Zero-range trimers of two identical ⁴¹K bosons and one ⁸⁸Sr atom

Two identical ⁴¹K bosons and one ⁸⁸Sr atom are at rest in the continuum, with orbital angular momentum L = 0. Units are such that ħ²/2m = 1 and 41/88. The ⁴¹K–⁸⁸Sr and ⁴¹K–⁴¹K pairs have zero-range s-wave forces, which act only while the third particle's wave number q is below Λ = 1. The scattering length is a₁ = −20, −200, −3000, ∞, 5000, 300 or 10 for the first, with a₂ = ∞. Enclose the trimers' energies E = −B.

Bounds and ranges are rounded outwards (lower ends down, upper ends up), with λ and each entry of Schur's maximum rounded up. Percentage excesses and successive ratios come from the printed bounds.

Counting levels. Below the dimer threshold, the number of levels under −B equals the number of eigenvalues above 1 of the Skorniakov–Ter-Martirosian kernel K(q, q′) on 0 < q < Λ (Birman–Schwinger). With k = ħ²/2m, a pair ij and its spectator l have kinetic energy κp² + νq², where κ = kᵢ + kⱼ and ν = kₗ + kᵢkⱼ/κ, and d(q) is the pair's inverse scattering amplitude. Passing a particle k from a pair κ to a pair κ′ contributes w/(π sin φ) times the Legendre function Q₀(z) = artanh(1/z), where sin φ = k/√(κκ′) and w counts the exchanges:
⁴¹K–⁸⁸Sr has κ = 129/88 and ν = 170/129, so d₁(q) = √(0.8990q² + (88/129)B) − 1/a₁;
⁴¹K–⁴¹K has κ = 2 and ν = 85/88, so d₂(q) = √((85/176)q² + (1/2)B) − 1/a₂;
w = 1 and sin φ ≈ 0.3178 give K₁₁ ≈ 1.002 Q₀[((129/88)q² + (129/88)q′² + B)/((41/44)qq′)]/√(d₁(q) d₁(q′));
w = √2 and sin φ ≈ 0.5840 give K₁₂ ≈ 0.7708 Q₀[(2q² + (129/88)q′² + B)/(2qq′)]/√(d₁(q) d₂(q′)).
K is symmetric, and its other blocks vanish. These decimals are rounded, and everything is calculated from the unrounded κ, ν and sin φ.

Scale invariance. At B = 1/a = 0 and without the cut-off, each block multiplies q^(is − 1/2) by 2w sinh(φs)/[s sin 2φ cosh(πs/2)], with q measured in units of √κ. At s = 0 these form the matrix [1.0733, 1.8605; 1.8605, 0], whose top eigenvalue is at most λ = 2.474. It falls to 1 at s₀ ∈ [1.02743, 1.02744], so when every a is infinite there is an Efimov tower, with energy ratios tending to exp(2π/s₀) ≈ 452.8. Since Q₀ is positive and falls as B grows, Schur's test rules out levels below −B if d(q) ≥ λq√(ν/κ) for all q < Λ. Take a₁ = 300, where the threshold is at B ≈ 1.629×10⁻⁵. The worst q is Λ, so B ≤ max of κ(λΛ√(ν/κ) + 1/a)² − νΛ², that is of 6.78 and 4.95.

Sharper tests. A trace of K² or K⁴ below 1 also excludes levels. For two-sided bounds, K is interpolated at n Gauss points on each of about 5 panels (more at shallower depths). Analyticity bounds the error in the Hilbert–Schmidt norm by a δ ∝ 3⁻ⁿ, and no eigenvalue moves by more. For the lowest level:
test | B ≥ | B ≤ | its excess over the best lower bound | time
Schur's test | – | 6.78 | 11895% | <0.01 s
tr K² < 1 | – | 0.0985 | 74% | 0.06 s
tr K⁴ < 1 | – | 0.0624 | 10% | 0.05 s
n = 7, δ ≈ 0.099 | 0.032 | 0.095 | 68% | 0.07 s
n = 10, δ ≈ 0.0037 | 0.0554 | 0.0577 | 2.1% | 0.07 s
n = 14, δ ≈ 4.5×10⁻⁵ | 0.056509 | 0.056538 | 0.026% | 0.1 s
n = 19, δ ≈ 1.9×10⁻⁷ | 0.05652341 | 0.05652365 | 0.00042% | 0.1 s
At that level K's largest eigenvalues in size are about 1.000, −0.565, 0.194, −0.115 and 0.038; all but the 1 are slack in the traces. The leading eigenvector is 64% ⁴¹K–⁸⁸Sr and 36% ⁴¹K–⁴¹K. As the depth below threshold shrinks, the three highest eigenvalues rise (uncertified; the trace runs over all, unrounded):
depth | first | second | third | tr K²
6 | 0.0436 | 0.00018 | 9.9×10⁻⁷ | 0.002516
0.6 | 0.3809 | 0.0219 | 0.00146 | 0.1916
0.06 | 0.9853 | 0.1878 | 0.0361 | 1.330
0.006 | 1.459 | 0.4893 | 0.1526 | 3.165
0.0006 | 1.780 | 0.8210 | 0.3379 | 5.246
6×10⁻⁶ | 2.251 | 1.427 | 0.7672 | 10.12
6×10⁻⁸ | 2.567 | 1.660 | 0.9233 | 12.95

The spectrum, with n = 19 (14 for the last column) and up to five levels. Depths are measured from the threshold.
a₁ | threshold B | depths of the levels | any other is shallower than
−20 | 0 | [0.03914, 0.03915] | 1×10⁻⁹
−200 | 0 | [0.05357, 0.05358]; [4.888×10⁻⁵, 4.890×10⁻⁵] | 1×10⁻⁹
−3000 | 0 | [0.05521, 0.05522]; [0.0001136, 0.0001137]; [6.298×10⁻⁸, 6.300×10⁻⁸] | 1×10⁻⁹
∞ | 0 | [0.055331, 0.055332]; [0.00011933, 0.00011934]; [2.6354×10⁻⁷, 2.6357×10⁻⁷] | 1×10⁻⁹
5000 | 5.864×10⁻⁸ | [0.05540, 0.05541]; [0.0001227, 0.0001228]; [3.985×10⁻⁷, 3.986×10⁻⁷] | 1×10⁻⁹
300 | 1.629×10⁻⁵ | [0.05650, 0.05651]; [0.0001691, 0.0001692] | 2×10⁻⁹
10 | 0.01466 | [0.08307, 0.08308] | 1×10⁻⁶
At a = ∞ successive ratios lie in [463.6, 463.7] and [452.7, 452.9], against the limit of about 452.8.